# Bounds from the two-particle reduced Hamiltonian: two O–O σ bonds and two lone pairs of trioxidane

Trioxidane (H₂O₃, SMILES OOO, with its heavy atoms numbered from the left). Bond lengths in Å: O1–O2, O2–O3 1.39. We keep 8 electrons in 6 localized RHF/cc-pVDZ orbitals, and freeze the other 18. Filled in the mean field: 1 = σ(O1–O2), 2 = σ(O2–O3), 3 = p(O2), 4 = p(O1). Empty: 5 = σ*(O1–O2), 6 = σ*(O2–O3). Only the repulsion integrals that round to at least 20 millihartree in size are kept, and the mean field of the others is included in h.

H = Σ h_pq E_pq + ½ Σ (pq|rs) (E_pq E_rs − δ_qr E_ps), where E_pq = a†_p↑ a_q↑ + a†_p↓ a_q↓. It is defined by these rounded integrals, in units of 10 millihartree, with h_pq = h_qp and (pq|rs) = (qp|rs) = (rs|pq). Any others are zero.
h11 = −496, h22 = −444, h33 = −440, h44 = −374, h55 = −408, h66 = −355, h12 = −22, h15 = 28, h16 = −4, h24 = 10, h25 = 10, h26 = −69, h46 = 3
(11|11) = 79, (11|22) = 48, (11|33) = 60, (11|44) = 58, (11|55) = 72, (11|66) = 48, (22|22) = 79, (22|33) = 60, (22|44) = 30, (22|55) = 48, (22|66) = 72, (33|33) = 81, (33|44) = 34, (33|55) = 59, (33|66) = 59, (44|44) = 78, (44|55) = 58, (44|66) = 30, (55|55) = 72, (55|66) = 48, (66|66) = 72
(12|12) = 2, (13|13) = 4, (14|14) = 3, (15|15) = 22, (16|16) = 2, (23|23) = 4, (25|25) = 2, (26|26) = 22, (35|35) = 3, (36|36) = 3, (45|45) = 3, (56|56) = 2
(11|12) = 2, (11|24) = −2, (11|25) = −3, (11|26) = 13, (22|12) = 2, (22|15) = −13, (22|16) = 3, (22|46) = −4, (33|12) = 2, (33|15) = −19, (33|26) = 19, (33|46) = −2, (33|56) = 2, (44|15) = 17, (44|25) = −3, (44|26) = 5, (44|46) = 6, (55|25) = −2, (55|26) = 14, (55|46) = 2, (66|15) = −14, (66|16) = 2, (66|46) = −4
(12|15) = −2, (12|16) = 2, (12|25) = −2, (12|26) = 2, (12|56) = −2, (13|35) = −3, (14|45) = 3, (15|26) = −7, (15|46) = 3, (16|56) = −2, (23|36) = 3, (24|26) = −2, (25|56) = 2

Proved bounds are rounded outwards, and the gaps between them come from the printed numbers. Means, estimates and other approximate numbers below are rounded one at a time, so a list of them can miss its exact total in the last digit, and one that shows as zero may just be small. The bounds and gains that are used to compare choices come from unrounded coefficients, so a proof with rounded ones can differ from them. Choices that are combined are tuned again together, so their gains do not simply add.

The aim is to bound the lowest energy E of 8 electrons from below, with a proof that diagonalizes only a two-particle matrix.

## A trial state

H is small enough to diagonalize numerically, so we use the ground state and its energy to choose a short trial state, allowing up to nine configurations and 36 determinants in all. For an upper bound, mix these configurations, where |↑↑22↓↓⟩ means a†_1↑ a†_2↑ a†_3↑ a†_3↓ a†_4↑ a†_4↓ a†_5↓ a†_6↓ acting on the vacuum, and so on:
φ1 = |222200⟩
φ2 = |022220⟩
φ3 = |202202⟩
φ4 = |↑↑22↓↓⟩ − |↑↓22↓↑⟩ − |↓↑22↑↓⟩ + |↓↓22↑↑⟩
φ5 = |↑22↑↓↓⟩ − |↑22↓↓↑⟩ − |↓22↑↑↓⟩ + |↓22↓↑↑⟩
φ6 = |002222⟩
φ7 = |222020⟩
φ8 = |220202⟩
φ9 = |220220⟩
The determinant |222200⟩ has the energy −2·496 − 2·444 − 2·440 − 2·374 + 79 + 79 + 81 + 78 + 4·48 + 4·60 + 4·58 + 4·60 + 4·30 + 4·34 − 2·2 − 2·4 − 2·3 − 2·4 = −2057. By the Slater–Condon rules, the lower triangle of ⟨φi|H + 2057|φj⟩ is
φ1: 0
φ2: 22, 167
φ3: 22, 0, 169
φ4: 28, 24, 24, 820
φ5: −12, −12, 0, −32, 652
φ6: 0, 22, 22, 28, 0, 336
φ7: 3, 3, 0, 0, 0, 0, 106
φ8: 3, 0, 4, 0, 0, 0, 0, 113
φ9: 3, 4, 0, 0, 0, 0, 0, 2, 113
Take ψ = 100 φ1 − 12 φ2 − 12 φ3 − 3 φ4 + φ5 + 2 φ6 − 2 φ7 − 2 φ8 − 2 φ9. Then ⟨ψ|H + 2057|ψ⟩ = −67280 and ⟨ψ|ψ⟩ = 10344, so E ≤ −2057 − 67280/10344 ≤ −2063.50.

## Putting every pair in the lowest pair state

Each of N particles belongs to N − 1 pairs, so H is the sum over all pairs of M/(N − 1), where M = h(1) + h(2) + (N − 1) v(1, 2) is Coleman's reduced Hamiltonian for two particles, and v is the repulsion. If M's lowest eigenvalue is m, then M − m is a sum of projectors on pair states, each of which contributes the square of an operator that removes a pair. There are N(N − 1)/2 pairs, so E ≥ N m/2.

Write s12 for the singlet pair state of orbitals 1 and 2, t12 for their triplets, and so on. The diagonal of M is 2 h_pp + (N − 1)(pp|pp) for s_pp, and h_pp + h_qq + (N − 1)((pp|qq) ± (pq|pq)) for s_pq and t_pq. All eigenvalues below include the off-diagonal elements too, and were bounded in exact arithmetic.

With N = 8 electrons, the diagonal is
s11 −439, s12 −590, s13 −488, s14 −443, s15 −246, s16 −501, s22 −335, s23 −436, s24 −608, s25 −502, s26 −141, s33 −313, s34 −576, s35 −414, s36 −361, s44 −202, s45 −355, s46 −519, s55 −312, s56 −413, s66 −206
t12 −618, t13 −544, t14 −485, t15 −554, t16 −529, t23 −492, t24 −608, t25 −530, t26 −449, t34 −576, t35 −456, t36 −403, t45 −397, t46 −519, t56 −441
Its lowest singlet and triplet eigenvalues are at least −644.31 and −652.01, so E ≥ −4·652.01 = −2608.04.

The same can be done with the 4 holes. The completely filled state has the energy −1581. Holes repel each other as electrons do, and their one-particle matrix is minus the Fock matrix of that state, h′_pq = −h_pq − Σ_r (2 (pq|rr) − (pr|rq)):
h′11 = −122, h′22 = −121, h′33 = −171, h′44 = −118, h′55 = −202, h′66 = −202, h′12 = 14, h′15 = 26, h′16 = −2, h′24 = −6, h′25 = 2, h′26 = −26, h′46 = 1, h′56 = −4

With N = 4 holes, the diagonal is
s11 −7, s12 −93, s13 −101, s14 −57, s15 −42, s16 −174, s22 −5, s23 −100, s24 −149, s25 −173, s26 −41, s33 −99, s34 −187, s35 −187, s36 −187, s44 −2, s45 −137, s46 −230, s55 −188, s56 −254, s66 −188
t12 −105, t13 −125, t14 −75, t15 −174, t16 −186, t23 −124, t24 −149, t25 −185, t26 −173, t34 −187, t35 −205, t36 −205, t45 −155, t46 −230, t56 −266
Its lowest singlet and triplet eigenvalues are at least −265.39 and −271.16, so E ≥ −1581 − 2·271.16 = −2123.32.

Holes do better, so go on with holes. The bound is still about 59.8 below the upper bound.

## Limits on how the pairs can be distributed

From now on let s12 and t12 also stand for the mean numbers of hole pairs in those states, and n1 for the mean number of holes in orbital 1. Counting pairs gives 3 n1 = 2 s11 + Σ_q (s1q + t1q), over q ≠ 1. The bound lets all 6 pairs sit in one state, which fermions can't do. None of these quantities can be negative:
- 3 − Σ s, summed over all singlet states, which is half the excess of the total spin squared over its least value.
- 1 − n_p + s_pp, 2 − n_p − n_q + 2 s_pq and 6 − 3 n_p − 3 n_q + 2 t_pq, from squaring the operators that add a pair of holes (the D condition).
- n_p − 2 s_pp, n_p + s_pq − t_pq and 3 n_p − 3 s_pq − t_pq, from squaring the operators that flip a spin in p, or move a particle from p to q without or with a spin matrix (the G condition).
Subtracting any positive multiples of them from H only lowers it, and changes only the diagonal of M and a constant. Subtracting x s_pq or x t_pq lowers that element by 3x, and subtracting x n_p lowers each element by x for each of its particles in p.

Optimizing all 103 quantities together shows that they could raise the bound to about −2089.24 (computed, not proved), and we look for a short proof that comes close to that. We add a few quantities at a time, and stop when the rest would close little of the gap to the upper bound.

## Round 1

The bound so far would be reached by about these numbers of pairs, after sharing out any under 0.1 among the rest:
t56 = 6
They imply n ≈ (0.00, 0.00, 0.00, 0.00, 2.00, 2.00), against (0.03, 0.03, 0.00, 0.00, 1.97, 1.97) in ψ. By itself a quantity can help only if it is negative for these numbers, and it can be used most heavily if it is nearly zero in ψ. Each table has a selection of the quantities not yet subtracted. Of those that are clearly negative, it has up to seven that are most negative compared with their effect on M, and any with Σ s. Of those that are clearly positive, it has the one that is smallest in ψ. The last column is what each quantity would add alone, with the best multiples (computed, not proved).

| quantity | for these numbers | in ψ | gain |
| --- | --- | --- | --- |
| 3 − Σ s | 3.00 | 0.00 | 0.0 |
| 1 − n5 + s55 | −1.00 | 0.02 | 26.2 |
| 1 − n6 + s66 | −1.00 | 0.01 | 24.2 |
| 2 − n5 − n6 + 2 s56 | −2.00 | 0.00 | 2.0 |
| n5 + s56 − t56 | −4.00 | 0.03 | 3.9 |
| n6 + s56 − t56 | −4.00 | 0.03 | 3.9 |

Optimizing these together, and leaving out those that add little, leads us to subtract
8.3(3 − Σ s) + 20.1(1 − n5 + s55) + 24.1(1 − n6 + s66) + 4.6(n5 + s56 − t56)

This leaves the constant 69.1 to pay, and the diagonal of M becomes
s11 17.9, s12 −68.1, s13 −76.1, s14 −32.1, s15 −1.6, s16 −125, s22 19.9, s23 −75.1, s24 −124.1, s25 −132.6, s26 8, s33 −74.1, s34 −162.1, s35 −146.6, s36 −138, s44 22.9, s45 −96.6, s46 −181, s55 −192.4, s56 −203.3, s66 −187.2
t12 −105, t13 −125, t14 −75, t15 −158.5, t16 −161.9, t23 −124, t24 −149, t25 −169.5, t26 −148.9, t34 −187, t35 −189.5, t36 −180.9, t45 −139.5, t46 −205.9, t56 −212.6
Its lowest singlet and triplet eigenvalues are at least −220.08 and −220.07, so E ≥ −1581 − 2·220.08 − 69.1 = −2090.26.

## Where the slack is

As we saw, all the quantities together give about −2089.24. They only change the diagonal of M. The full D, Q and G conditions, whose squares also mix different orbitals, would give about −2063.89 with the same limit on the spin (both computed, not proved).

The lower bound is at most 26.76 below the upper bound. Evaluating each nonnegative part in ψ shows where that slack lies.

| part | slack |
| --- | --- |
| 8.3(3 − Σ s) | 0.00 |
| 20.1(1 − n5 + s55) | 0.30 |
| 24.1(1 − n6 + s66) | 0.35 |
| 4.6(n5 + s56 − t56) | 0.14 |
| the pairs above the lowest eigenvalue of M | 25.96 |
| rounding of the total and of the rows above | 0.01 |

## Result

So −2090.26 ≤ E ≤ −2063.50 is proved for this Hamiltonian. The window is 26.76 wide (about 268 millihartree). Diagonalizing in floating point gives E ≈ −2063.69, which isn't part of the proof.

# The same method for 8 electrons in 6 orbitals of formamidine

Formamidine (CH₄N₂, SMILES NC=N, with its heavy atoms numbered from the left). Bond lengths in Å: C–N3 1.26; C–H6 1.09. We keep 8 electrons in 6 localized RHF/cc-pVDZ orbitals, and freeze the other 16. Filled in the mean field: 1 = σ(C–H6), 2 = sp(N3), 3 = p(N1), 4 = π(C–N3). Empty: 5 = πx*(C–N3), 6 = σ*(C–H6). Only the repulsion integrals that round to at least 20 millihartree in size are kept, and the mean field of the others is included in h.

H = Σ h_pq E_pq + ½ Σ (pq|rs) (E_pq E_rs − δ_qr E_ps), where E_pq = a†_p↑ a_q↑ + a†_p↓ a_q↓. It is defined by these rounded integrals, in units of 10 millihartree, with h_pq = h_qp and (pq|rs) = (qp|rs) = (rs|pq). Any others are zero.
h11 = −328, h22 = −318, h33 = −260, h44 = −315, h55 = −283, h66 = −237, h12 = −2, h16 = −32, h26 = 1, h34 = −7, h35 = −18, h45 = 3
(11|11) = 71, (11|22) = 28, (11|33) = 29, (11|44) = 36, (11|55) = 43, (11|66) = 65, (22|22) = 74, (22|33) = 21, (22|44) = 50, (22|55) = 43, (22|66) = 29, (33|33) = 61, (33|44) = 26, (33|55) = 34, (33|66) = 29, (44|44) = 52, (44|55) = 48, (44|66) = 36, (55|55) = 52, (55|66) = 43, (66|66) = 64
(15|15) = 3, (16|16) = 15, (24|24) = 4, (25|25) = 3, (35|35) = 5, (45|45) = 13, (56|56) = 2
(11|12) = −2, (11|16) = 2, (11|26) = 2, (11|34) = 3, (11|35) = 4, (11|45) = 10, (22|16) = 4, (22|26) = −4, (22|34) = −3, (22|35) = 5, (22|45) = −14, (33|16) = 5, (33|35) = −9, (33|45) = 5, (44|16) = 7, (44|35) = 6, (44|45) = −6, (55|16) = 10, (55|35) = 4, (55|45) = 2, (66|26) = 2, (66|34) = 2, (66|35) = 4, (66|45) = 9
(14|15) = 2, (15|56) = 2, (16|45) = 3, (24|25) = −3, (26|45) = 2, (34|45) = 3

The aim is to bound the lowest energy E of 8 electrons from below, with a proof that diagonalizes only a two-particle matrix.

## A trial state

H is small enough to diagonalize numerically, so we use the ground state and its energy to choose a short trial state, allowing up to nine configurations and 36 determinants in all. For an upper bound, mix these configurations, where |↑2220↓⟩ means a†_1↑ a†_2↑ a†_2↓ a†_3↑ a†_3↓ a†_4↑ a†_4↓ a†_6↓ acting on the vacuum, and so on:
φ1 = |222200⟩
φ2 = |222020⟩
φ3 = |022202⟩
φ4 = |220220⟩
φ5 = |↑22↑↓↓⟩ − |↑22↓↑↓⟩ − |↓22↑↓↑⟩ + |↓22↓↑↑⟩
φ6 = |↑2220↓⟩ − |↓2220↑⟩
φ7 = |222↑↓0⟩ − |222↓↑0⟩
φ8 = |2↑2↑↓↓⟩ − |2↑2↓↑↓⟩ − |2↓2↑↓↑⟩ + |2↓2↓↑↑⟩
φ9 = |202220⟩
The determinant |222200⟩ has the energy −2·328 − 2·318 − 2·260 − 2·315 + 71 + 74 + 61 + 52 + 4·28 + 4·29 + 4·36 + 4·21 + 4·50 + 4·26 − 2·4 = −1432. By the Slater–Condon rules, the lower triangle of ⟨φi|H + 1432|φj⟩ is
φ1: 0
φ2: 13, 82
φ3: 15, 0, 179
φ4: 5, 0, 0, 139
φ5: 12, 12, 12, 0, 610
φ6: 4, 0, 0, 0, 0, 204
φ7: 0, 16, 0, 0, 16, 12, 100
φ8: 8, 8, 0, 0, 16, 0, 4, 598
φ9: 3, 4, 0, 0, 0, 0, 6, 0, 118
Take ψ = 100 φ1 − 15 φ2 − 8 φ3 − 4 φ4 − 2 φ5 − 2 φ6 + 3 φ7 − φ8 − 2 φ9. Then ⟨ψ|H + 1432|ψ⟩ = −39068 and ⟨ψ|ψ⟩ = 10355, so E ≤ −1432 − 39068/10355 ≤ −1435.77.

## Putting every pair in the lowest pair state

All eigenvalues below include the off-diagonal elements too, and were bounded in exact arithmetic.

With N = 8 electrons, the diagonal is
s11 −159, s12 −450, s13 −385, s14 −391, s15 −289, s16 −5, s22 −118, s23 −431, s24 −255, s25 −279, s26 −352, s33 −93, s34 −393, s35 −270, s36 −294, s44 −266, s45 −171, s46 −300, s55 −202, s56 −205, s66 −26
t12 −450, t13 −385, t14 −391, t15 −331, t16 −215, t23 −431, t24 −311, t25 −321, t26 −352, t34 −393, t35 −340, t36 −294, t45 −353, t46 −300, t56 −233
Its lowest singlet and triplet eigenvalues are at least −452.62 and −451.13, so E ≥ −4·452.62 = −1810.48.

The same can be done with the 4 holes. The completely filled state has the energy −958. Holes repel each other as electrons do, and their one-particle matrix is minus the Fock matrix of that state, h′_pq = −h_pq − Σ_r (2 (pq|rr) − (pr|rq)):
h′11 = −127, h′22 = −91, h′33 = −74, h′44 = −112, h′55 = −165, h′66 = −214, h′12 = 4, h′16 = −20, h′26 = −3, h′34 = 3, h′35 = −12, h′45 = −20

With N = 4 holes, the diagonal is
s11 −41, s12 −134, s13 −114, s14 −131, s15 −154, s16 −101, s22 40, s23 −102, s24 −41, s25 −118, s26 −218, s33 35, s34 −108, s35 −122, s36 −201, s44 −68, s45 −94, s46 −218, s55 −174, s56 −244, s66 −236
t12 −134, t13 −114, t14 −131, t15 −172, t16 −191, t23 −102, t24 −65, t25 −136, t26 −218, t34 −108, t35 −152, t36 −201, t45 −172, t46 −218, t56 −256
Its lowest singlet and triplet eigenvalues are at least −250.84 and −258.2, so E ≥ −958 − 2·258.2 = −1474.4.

Holes do better, so go on with holes. The bound is still about 38.6 below the upper bound.

## Limits on how the pairs can be distributed

From now on let s12 and t12 also stand for the mean numbers of hole pairs in those states, and n1 for the mean number of holes in orbital 1. Counting pairs gives 3 n1 = 2 s11 + Σ_q (s1q + t1q), over q ≠ 1. None of these quantities can be negative:
- 3 − Σ s, summed over all singlet states, which is half the excess of the total spin squared over its least value.
- 1 − n_p + s_pp, 2 − n_p − n_q + 2 s_pq and 6 − 3 n_p − 3 n_q + 2 t_pq, from squaring the operators that add a pair of holes (the D condition).
- n_p − 2 s_pp, n_p + s_pq − t_pq and 3 n_p − 3 s_pq − t_pq, from squaring the operators that flip a spin in p, or move a particle from p to q without or with a spin matrix (the G condition).
Subtracting x s_pq or x t_pq lowers that element by 3x, and subtracting x n_p lowers each element by x for each of its particles in p.

Optimizing all 103 quantities together shows that they could raise the bound to about −1448.30 (computed, not proved), and we look for a short proof that comes close to that.

## Round 1

The bound so far would be reached by about these numbers of pairs, after sharing out any under 0.1 among the rest:
t46 = 0.19, t56 = 5.81
They imply n ≈ (0.00, 0.00, 0.00, 0.06, 1.94, 2.00), against (0.01, 0.00, 0.00, 0.05, 1.95, 1.98) in ψ. The last column is what each quantity would add alone, with the best multiples (computed, not proved).

| quantity | for these numbers | in ψ | gain |
| --- | --- | --- | --- |
| 3 − Σ s | 3.00 | 0.00 | 0.0 |
| 1 − n5 + s55 | −0.94 | 0.02 | 7.0 |
| 1 − n6 + s66 | −1.00 | 0.01 | 3.9 |
| 2 − n4 − n6 + 2 s46 | −0.06 | 0.01 | 0.3 |
| n4 + s46 − t46 | −0.13 | 0.00 | 0.6 |
| 2 − n5 − n6 + 2 s56 | −1.94 | 0.00 | 3.3 |
| n5 + s56 − t56 | −3.87 | 0.01 | 6.6 |
| n6 + s56 − t56 | −3.81 | 0.05 | 6.5 |

Optimizing these together, and leaving out those that add little, leads us to subtract
6.4(3 − Σ s) + 22.5(1 − n5 + s55) + 3.7(2 − n4 − n6 + 2 s46) + 5(n5 + s56 − t56)

This leaves the constant 49.1 to pay, and the diagonal of M becomes
s11 −21.8, s12 −114.8, s13 −94.8, s14 −108.1, s15 −117.3, s16 −78.1, s22 59.2, s23 −82.8, s24 −18.1, s25 −81.3, s26 −195.1, s33 54.2, s34 −85.1, s35 −85.3, s36 −178.1, s44 −41.4, s45 −53.6, s46 −213.6, s55 −187.3, s56 −218.6, s66 −209.4
t12 −134, t13 −114, t14 −127.3, t15 −154.5, t16 −187.3, t23 −102, t24 −61.3, t25 −118.5, t26 −214.3, t34 −104.3, t35 −134.5, t36 −197.3, t45 −150.8, t46 −210.6, t56 −219.8
Its lowest singlet and triplet eigenvalues are at least −225.32 and −225.3, so E ≥ −958 − 2·225.32 − 49.1 = −1457.74.

## Round 2

The bound so far would be reached by about these numbers of pairs, after sharing out any under 0.1 among the rest:
s46 = 0.44, s56 = 1.05, s66 = 1.45, t46 = 0.89, t56 = 2.17
They imply n ≈ (0.00, 0.00, 0.00, 0.44, 1.07, 2.48).

| quantity | for these numbers | in ψ | gain |
| --- | --- | --- | --- |
| 2 − n1 − n6 + 2 s16 | −0.48 | 0.01 | 3.0 |
| 6 − 3 n1 − 3 n6 + 2 t16 | −1.45 | 0.00 | 6.9 |
| 6 − 3 n2 − 3 n6 + 2 t26 | −1.45 | 0.04 | 6.0 |
| 6 − 3 n3 − 3 n6 + 2 t36 | −1.45 | 0.05 | 5.5 |
| 6 − 3 n4 − 3 n6 + 2 t46 | −1.00 | 0.04 | 2.8 |
| 3 n4 − 3 s46 − t46 | −0.88 | 0.00 | 6.0 |
| 2 − n5 − n6 + 2 s56 | 0.54 | 0.00 | 0.0 |
| 3 n5 − 3 s56 − t56 | −2.10 | 0.04 | 8.4 |

Optimizing these together with the ones subtracted earlier, and leaving out those that add little, leads us to subtract, in all,
3(6 − 3 n1 − 3 n6 + 2 t16) + 6.7(n5 + s56 − t56) + 5.1(3 n5 − 3 s56 − t56)

This leaves the constant 18 to pay, and the diagonal of M becomes
s11 −23, s12 −125, s13 −105, s14 −122, s15 −167, s16 −83, s22 40, s23 −102, s24 −41, s25 −140, s26 −209, s33 35, s34 −108, s35 −144, s36 −192, s44 −68, s45 −116, s46 −209, s55 −218, s56 −231.2, s66 −218
t12 −125, t13 −105, t14 −122, t15 −185, t16 −191, t23 −102, t24 −65, t25 −158, t26 −209, t34 −108, t35 −174, t36 −192, t45 −194, t46 −209, t56 −233.6
Its lowest singlet and triplet eigenvalues are at least −236.53 and −236.58, so E ≥ −958 − 2·236.58 − 18 = −1449.16.

## Where the slack is

As we saw, all the quantities together give about −1448.30. They only change the diagonal of M. The full D, Q and G conditions, whose squares also mix different orbitals, would give about −1436.07 with the same limit on the spin (both computed, not proved).

The lower bound is at most 13.39 below the upper bound.

| part | slack |
| --- | --- |
| 3(6 − 3 n1 − 3 n6 + 2 t16) | 0.00 |
| 6.7(n5 + s56 − t56) | 0.09 |
| 5.1(3 n5 − 3 s56 − t56) | 0.22 |
| the pairs above the lowest eigenvalue of M | 13.07 |
| rounding of the total and of the rows above | 0.01 |

## Result

So −1449.16 ≤ E ≤ −1435.77 is proved for this Hamiltonian. The window is 13.39 wide (about 134 millihartree). Diagonalizing in floating point gives E ≈ −1435.97, which isn't part of the proof.